Contact forces on a line: energy bounds for AABBC with masses 2 : 1 : 3

Particles on a continuous line, at zero total momentum, have H = Σpᵢ²/2mᵢ − Σgᵢⱼ δ(xᵢ − xⱼ), with ħ = 1, masses m_A = 2, m_B = 1 and m_C = 3, and couplings g_AA = 0, g_AB = 3, g_AC = 3, g_BB = −1 and g_BC = 2. Like particles are bosons. Bound the bottom E of the spectrum of AABBC, and test its stability.

Bounds given as decimals are rounded outwards (lower ones down, upper ones up), and decimal values of ε down. Percentages come from the printed numbers.

Pairs. If the kinetic energy is shared out as Σaᵢⱼpᵢⱼ², with pᵢⱼ conjugate to xᵢ − xⱼ, each attractive pair contributes at least −g²/4a. With μ the reduced mass, the naive a = 1/(8μ) drops the pairs' overall motion, and Hall and Post's a = (mᵢ + mⱼ)/(2μΣm) does not. Their optimized version also mixes spectators' momenta into each pᵢⱼ (particles are numbered alphabetically). Percentages are gaps to the best upper bound, relative to its size.
The attractive pairs AB, AC and BC get a = (3/16, 5/48, 1/6) and E ≥ 4 × (−12) + 2 × (−108/5) + 2 × (−6) = −516/5 (161%), or a = (1/4, 25/108, 8/27) and E ≥ 4 × (−9) + 2 × (−243/25) + 2 × (−27/8) ≥ −62.19 (57%). With p₁₃ = (p₁ − p₃)/2 + (1/10)p₂ + (39/190)p₄ + (16/95)p₅, p₁₅ = (p₁ − p₅)/2 − (43/218)p₂ − (17/218)(p₃ + p₄) and p₃₅ = (p₃ − p₅)/2 − (81/346)(p₁ + p₂) − (95/346)p₄, the shares can be a = (0.36262, 0.27552, 0.23157), rounded down, and E ≥ −49.79 (26%).

Orderings. Cut space into the orderings of the particles, and split each contact's g into shares y and y′ for the two orderings that meet there. In one ordering, give the particles numbers u that step up by y from left to right. Completing the squares |∂ᵢΨ + 2mᵢuᵢΨ|², with Σmu shifted to 0, absorbs those shares and leaves the energy ε = −2[Σmu² − (Σmu)²/Σm], so E ≥ min ε. One choice is y = g/2. Another is Barta's, 2mᵢuᵢ = −∂ᵢ ln ψ for ψ = exp(−Σκᵢⱼ|xᵢ − xⱼ|) with κ = μg, and then ε is ψ's local energy. Mirror images are counted together.
Here κ = 0 (AA), 2 (AB), 18/5 (AC), −1/2 (BB) and 3/2 (BC).
ordering | ε for y = g/2 | 2mu from ψ | its ε
AABBC | −130/9 | −38/5, −38/5, 3, 2, 51/5 | −1318/25
AABCB | −286/9 | −38/5, −38/5, 3, 36/5, 5 | −1363/25
AACBB | −16 | −38/5, −38/5, 21/5, 6, 5 | −1558/25
ABABC | −82 | −38/5, −1, −18/5, 2, 51/5 | −938/25
ABACB | −598/9 | −38/5, −1, −18/5, 36/5, 5 | −983/25
ABBAC | −43 | −38/5, −1, −2, 2/5, 51/5 | −858/25
ABBCA | −235/9 | −38/5, −1, −2, 3, 38/5 | −822/25
ABCAB | −54 | −38/5, −1, 0, 18/5, 5 | −767/25
ABCBA | −54 | −38/5, −1, 0, 1, 38/5 | −747/25
ACABB | −376/9 | −38/5, −3, −2/5, 6, 5 | −1162/25
ACBAB | −514/9 | −38/5, −3, 2, 18/5, 5 | −842/25
BAABC | −34 | −5, −18/5, −18/5, 2, 51/5 | −958/25
BAACB | −214/9 | −5, −18/5, −18/5, 36/5, 5 | −1003/25
BABAC | −82 | −5, −18/5, −2, 2/5, 51/5 | −878/25
BACAB | −54 | −5, −18/5, 0, 18/5, 5 | −787/25
BBAAC | −172/9 | −5, −6, 2/5, 2/5, 51/5 | −1198/25
Halving is limited by ABABC, where u = (0, 3/2, 3, 9/2, 11/2) and E ≥ −2[525/4 − (57/2)²/9] = −82 (108%). Barta's choice is limited by AACBB, and gives E ≥ −1558/25 (58%).

Best shares. Maximizing min ε, with y + y′ ≥ g at each contact, is a convex problem, whose solution is rounded here. The last column compares its multipliers with the orderings' probabilities in the best one-term trial state, each rounded so that they add up to 1.
ordering | y | ε | probability
AABBC | 0, 2.785, −0.5, 0.927 | −39.80 | 0.027 / 0.025
AABCB | 0, 2.575, 0.158, 1.073 | −39.81 | 0.059 / 0.050
AACBB | 0, 2.107, 1.842, −0.5 | −39.80 | 0.075 / 0.060
ABABC | 1.255, 0.215, 1.575, 0.757 | −39.81 | 0.036 / 0.037
ABACB | 1.096, 0.425, 1.707, 1.243 | −39.80 | 0.077 / 0.075
ABBAC | 1.543, −0.5, 1.425, 1.4 | −39.79 | 0.037 / 0.041
ABBCA | 1.716, −0.5, 1.436, 1.6 | −39.80 | 0.047 / 0.052
ABCAB | 1.316, 0.788, 1.293, 1.37 | −39.81 | 0.089 / 0.096
ABCBA | 1.63, 0.564, 0.564, 1.63 | −39.79 | 0.027 / 0.030
ACABB | 1.296, 0.893, 2.338, −0.5 | −39.80 | 0.084 / 0.076
ACBAB | 1.48, 1.212, 0.662, 1.284 | −39.79 | 0.078 / 0.081
BAABC | 1.745, 0, 1.964, 0.622 | −39.79 | 0.057 / 0.059
BAACB | 1.904, 0, 1.922, 1.378 | −39.80 | 0.115 / 0.118
BABAC | 1.457, 0.396, 1.036, 1.52 | −39.81 | 0.060 / 0.064
BACAB | 1.684, 1.078, 1.078, 1.684 | −39.82 | 0.069 / 0.076
BBAAC | −0.5, 2.604, 0, 1.704 | −39.81 | 0.063 / 0.060
So E ≥ −39.82, and with six decimals in y, E ≥ −39.80 (0.73%, 0.1 s).

Upper bounds. The state exp(−Σ c × gap between neighbours) is continuous if each rate c depends only on the two groups that the gap separates, and an ordering then has weight Π1/c, as does its mirror image.
Barta's ψ has c = 38/5 (A|ABBC), 5 (B|AABC), 51/5 (C|AABB), 76/5 (AA|BBC), 43/5 (AB|ABC), 53/5 (AC|ABB), 11 (BB|AAC) and 61/5 (BC|AAB), and the weighted mean of its ε gives E ≤ −38.98. Rates (7.9, 5, 10, 14, 9.3, 11, 10, 12) give −39.33, and a sum of six such terms gives −39.51 (11 s).

Result. The same method bounds the fragments, whose energies are the break-up thresholds. For the whole cluster, −39.80 ≤ E ≤ −39.51. The thresholds obey E(AABC) ≥ −26.06, E(ABBC) ≥ −18.91, E(ABC) + E(AB) ≥ −15.75 and E(AABB) ≥ −13.74, and the rest are no lower than the last, so AABBC is stable by at least 13.